Anisotropic two-photon Rabi model with a Stark term: lowest level of a sector

A doublet (σz = ±1, σ₊ = σ₋† = |↑⟩⟨↓|) couples to an untruncated oscillator a. In units of a's quantum,
H = a†a + 2.5σz − 0.1σz a†a + 0.2(a²σ₊ + a†²σ₋) + 0.3(a†²σ₊ + a²σ₋).
Enclose the lowest energy E among the states that H connects to |0,↑⟩ (no quanta).

Bounds are rounded outwards (lower ones down, upper ones up). Gaps, misses and percentage errors come from the printed numbers.

a²σ₋ annihilates |0,↑⟩, and a†²σ₋ and a†²σ₊ alternately generate |0,↑⟩, |2,↓⟩, |4,↑⟩, |6,↓⟩, |8,↑⟩, …. In this chain d(n) = ⟨n|H|n⟩ and β(n) = ⟨n−1|H|n⟩², counting sites from 0.
|4j,↑⟩: d(2j) = 4j + 2.5 − 0.1(4j) = 3.6j + 2.5, β(2j) = 0.09(4j)(4j−1).
|4j+2,↓⟩: d(2j+1) = (4j+2) − 2.5 + 0.1(4j+2) = 4.4j − 0.3, β(2j+1) = 0.04(4j+2)(4j+1).
Thus d = 2.5, −0.3, 6.1, 4.1, 9.7, 8.5, 13.3, 12.9, … and β = 0, 0.08, 1.08, 1.2, 5.04, 3.6, 11.88, 7.28, ….

For any weight q > 0, a link can lower the energy by at most qψ(n)² + (β/q)ψ(n−1)², by a completed square. So H ≥ diag R, with R(n) = d(n) − q(n) − β(n+1)/q(n+1) and q(0) = 0. The weights q(2j) = 0.5(4j) and q(2j+1) = 0.1(4j+2) give
R(2j) = 3.6j + 2.5 − 0.5(4j) − 0.4(4j+1) = 2.1,
R(2j+1) = 4.4j − 0.3 − 0.1(4j+2) − 0.18(4j+3) = 3.28j − 1.04.
So R = 2.1, −1.04, 2.1, 2.24, 2.1, … and E ≥ R(1) = −1.04.

Now keep sites 0 to 4 exact. For the tail, q(2j) = 0.8(4j) and q(2j+1) = 0.625(4j+2) give
R(2j) = 3.6j + 2.5 − 0.8(4j) − 0.064(4j+1) = 0.144j + 2.436,
R(2j+1) = 4.4j − 0.3 − 0.625(4j+2) − 0.1125(4j+3) = 1.45j − 1.8875.
Beyond site 4, R(n) ≥ R(5) = 1.0125 ≥ x = −0.4981, so there the pivots of H − x, eliminated inwards by p(n) = d(n) − x − β(n+1)/p(n+1), are at least q(n). From q(5) = 6.25, rounding down:
p(4): 10.1981 − 3.6/6.25 → 9.6221
p(3): 4.5981 − 5.04/9.6221 → 4.0743
p(2): 6.5981 − 1.2/4.0743 → 6.3035
p(1): 0.1981 − 1.08/6.3035 → 0.0267
p(0): 2.9981 − 0.08/0.0267 → 0.0018
All are positive, so E ≥ −0.4981. The state ψ = (19, −200, 33, −9, 2) has Σψ² = 41535 and Σdψ² = 902.5 − 12000 + 6642.9 + 332.1 + 38.8 = −4083.7, and the links subtract 2(3800√0.08 + 6600√1.08 + 297√1.2 + 18√5.04) ≥ 16598.9, so ⟨H⟩ ≤ (−4083.7 − 16598.9)/41535 ≤ −0.4979.

The coupling lowers the level by S = d(1) − E ≈ 0.198. Each row is a separate certificate, whose pivots keep more digits than the worked ones.
last site kept | lower (pivots) | upper (chain cut there) | gap/S | time
1 | −0.67 | −0.32 | 1.8 | 3 ms
2 | −0.4987 | −0.4906 | 0.041 | 4 ms
3 | −0.4986 | −0.4971 | 0.0076 | 4 ms
4 | −0.498019 | −0.497962 | 2.9e-4 | 4 ms
6 | −0.49800489 | −0.49800458 | 1.6e-6 | 3 ms
7 | −0.498004810 | −0.498004780 | 1.5e-7 | 4 ms

The bound −1.04 misses by 274% of S, of which 21% is ⟨R⟩ − R(1) and 79% the dropped squares. Uncertified, ⟨a†a⟩ ≈ 2.04 and ⟨σz⟩ ≈ −0.930.

Second-order perturbation theory about site 1 gives −0.3 − 0.08/2.8 − 1.08/6.4 ≈ −0.49732, which is too high by 0.35% of S. Without the even links (rotating-wave approximation) the lowest level is in the pair |0,↑⟩, |2,↓⟩, at 1.1 − √(1.4² + 0.08) ≈ −0.3283, which is too high by 86% of S.

With the couplings scaled by λ, new round weights, and the miss and S taken from each row's upper bound:
λ | bound from the least R | E | its miss/S
0.25 | −0.3463 | [−0.3124, −0.3123] | 276%
0.5 | −0.4850 | [−0.3494, −0.3493] | 275%
1.5 | −1.913 | [−0.754, −0.753] | 256%